Slowest relaxation of exchange of quanta between equally spaced levels

N particles react by
A + C ⇌ 2B, k = 12 forward, 3 back
A + D ⇌ B + C, k = 4 forward, 6 back
B + D ⇌ 2C, k = 2 forward, 12 back
at rates k·nn′/N, or k·n(n − 1)/N for like reactants. Bound the master equation's least nonzero decay rate Δ, over all compositions, as N → ∞.

All bounds are rounded outwards (lower ones down, upper ones up).

Write dp/dt = −Hp/N. Detailed balance holds at A:B:C:D = 1:2:1:3, so H is similar to a sum of positive terms hᵢⱼ, one for each pair of particles. It conserves n(B) + 2n(C) + 3n(D). Two particles: H = [[12,−6], [−12,6]] on AC,BB; H = [[4,−6], [−4,6]] on AD,BC; H = [[2,−24], [−2,24]] on BD,CC; and H = 0 on any other pair. So a pair term has norm 26.

Upper bounds. The fractions obey a′ = −12ac − 4ad + 3b² + 6bc, b′ = 24ac + 4ad − 6b² − 6bc − 2bd + 12c², c′ = −12ac + 4ad + 3b² − 6bc + 4bd − 24c², d′ = −4ad + 6bc − 2bd + 12c². Near an equilibrium, linear observables are eigenfunctions up to an error of order 1/√N, so each nonzero eigenvalue x of the linearized dynamics is at least Δ. Among the species present, its matrix is minus the Jacobian. For absent species it is instead minus the rate matrix of one such particle in that background, which counts as lost when a reaction leaves two of them. A search for equilibria with low x gave these examples. By composition A:B:C:D,
1:0:0:0 has [[0,0,0,0], [0,0,0,0], [0,0,12,0], [0,0,0,4]], x²(x − 4)(x − 12) = 0, so Δ ≤ 4.
0:0:0:1 has [[4,0,0,0], [0,2,0,0], [0,0,0,0], [0,0,0,0]], x²(x − 2)(x − 4) = 0, so Δ ≤ 2.
72:24:2:1 has [[28,−156,720,288], [−52,302,−1632,−240], [20,−136,1104,−384], [4,−10,−192,336]]/99, x²(9801x² − 175230x + 532856) = 0, so Δ ≤ 3.886.
1:2:1:3 has [[24,−18,0,4], [−36,36,−36,0], [0,−18,72,−12], [12,0,−36,8]]/7, x²(49x² − 980x + 4464) = 0, so Δ ≤ (70 − 2√109)/7 ≤ 7.018.
1:4:4:24 has [[144,−48,−12,4], [−192,120,−96,4], [−48,−96,228,−20], [96,24,−120,12]]/33, x²(121x² − 1848x + 6832) = 0, so Δ ≤ (84 − 4√14)/11 ≤ 6.276.

Lower bounds. H² sums products of pair terms that coincide (≥ 0), share one particle (T) or are disjoint (R ≥ 0). If T + tR ≥ κH for n particles and some fixed t, averaging over the n-subsets of N particles gives T + tR(n − 3)/(N − 3) ≥ κH(N − 2)/(n − 2). For large N the left side is at most H², so Δ ≥ κ/(n − 2). For n = 3, κ is the least generalized eigenvalue away from the zero mode. On the classes of connected states on which H acts:
AAC,ABB: H = [[24,−6], [−24,6]], T = [[288,−72], [−288,72]], κ = 12
AAD,ABC,BBB: H = [[8,−6,0], [−8,18,−18], [0,−12,18]], T = [[32,−96,108], [−128,312,−324], [96,−216,216]], κ² − 16κ − 24 = 0, κ = 8 − 2√22
ABD,ACC,BBC: H = [[6,−24,−12], [−2,48,−6], [−4,−24,18]], T = [[40,−384,−24], [−32,1440,−264], [−8,−1056,288]], 5κ² − 188κ + 944 = 0, κ = (94 − 14√21)/5
ACD,BBD,BCC: H = [[16,−6,−12], [−12,10,−24], [−4,−4,36]], T = [[120,0,−360], [0,56,−336], [−120,−56,696]], (11κ − 42)(κ − 20) = 0, κ = 42/11
ADD,BCD,CCC: H = [[8,−6,0], [−8,8,−72], [0,−2,72]], T = [[32,−36,432], [−48,144,−3888], [16,−108,3456]], κ² − 52κ + 180 = 0, κ = 26 − 4√31
BDD,CCD: H = [[4,−24], [−4,24]], T = [[8,−48], [−8,48]], κ = 2
That proves nothing.
For n = 4, t = 1, κ is the least generalized eigenvalue away from the zero mode. On the worst classes of connected states on which H acts:
AAAD,AABC,ABBB: H = [[12,−6,0], [−12,30,−18], [0,−24,18]], T + R = [[96,−192,108], [−384,912,−540], [288,−720,432]], κ² − 32κ + 48 = 0, κ = 16 − 4√13
AABD,AACC,ABBC,BBBB: H = [[10,−24,−12,0], [−2,72,−6,0], [−8,−48,30,−36], [0,0,−12,36]], T + R = [[112,−768,−216,432], [−64,4032,−480,216], [−144,−3840,1272,−1728], [96,576,−576,1080]], 7κ³ − 682κ² + 16840κ − 64128 = 0, κ = 4.638
AADD,ABCD,ACCC,BBBD,BBCC: H = [[16,−6,0,0,0], [−16,24,−72,−18,−24], [0,−2,108,0,−6], [0,−12,0,24,−24], [0,−4,−36,−6,54]], T + R = [[192,−180,432,108,144], [−480,760,−6768,−396,−768], [32,−188,9504,72,−816], [192,−264,1728,456,−960], [64,−128,−4896,−240,2400]], 23κ⁴ − 3594κ³ + 164220κ² − 2534984κ + 8817408 = 0, κ = 4.840
ABDD,ACCD,BBCD,BCCC: H = [[12,−24,−12,0], [−4,52,−6,−18], [−8,−24,22,−72], [0,−4,−4,90]], T + R = [[152,−624,−144,1296], [−104,1920,−216,−1944], [−96,−864,680,−5760], [48,−432,−320,6408]], 81κ³ − 9658κ² + 306608κ − 2297952 = 0, κ = 10.89
ACDD,BBDD,BCCD,CCCC: H = [[20,−6,−12,0], [−12,14,−24,0], [−8,−8,38,−144], [0,0,−2,144]], T + R = [[272,0,−432,1728], [0,144,−480,3456], [−288,−160,1224,−22464], [16,16,−312,17280]], 13κ³ − 1978κ² + 51672κ − 285504 = 0, κ = 7.656
ADDD,BCDD,CCCD: H = [[12,−6,0], [−12,10,−72], [0,−4,72]], T + R = [[96,−72,432], [−144,296,−4032], [48,−224,3600]], κ² − 58κ + 376 = 0, κ = 29 − √465
BDDD,CCDD: H = [[6,−24], [−6,24]], T + R = [[24,−96], [−24,96]], κ = 4
So Δ ≥ 0.788.

Lower bounds on Δ as n grows. Knabe's version uses only the n-particle gap ε and the pair term's norm, and the other columns are κ/(n − 2):
n | largest matrix | gap ε of H ≥ | Knabe (ε − 26)/(n − 2) | t = 0 | t = 1 | t = 100 | seconds
3 | 3 | 10.33 | none | fails (≈ −1.4) | fails (≈ −1.4) | fails (≈ −1.4) | 0.03
4 | 5 | 13.02 | none | 0.788 | 0.788 | 0.788 | 0.07
5 | 6 | 16.27 | none | 1.67 | 1.67 | 1.67 | 0.08
7 | 10 | 23.4 | none | 2 | 2 | 2 | 0.1
10 | 18 | 34.03 | 1.00 | 2 | 2 | 2 | 0.3
15 | 36 | 52 | 2 | 2 | 2 | 2 | 0.7
25 | 91 | 72 | 2 | 2 | 2 | 2 | 7

So Δ = 2 exactly. A worst state (uncertified) at n = 25, t = 100 has mean composition ≈0:3:3:94%, against 0:0:0:100% for the best equilibrium above.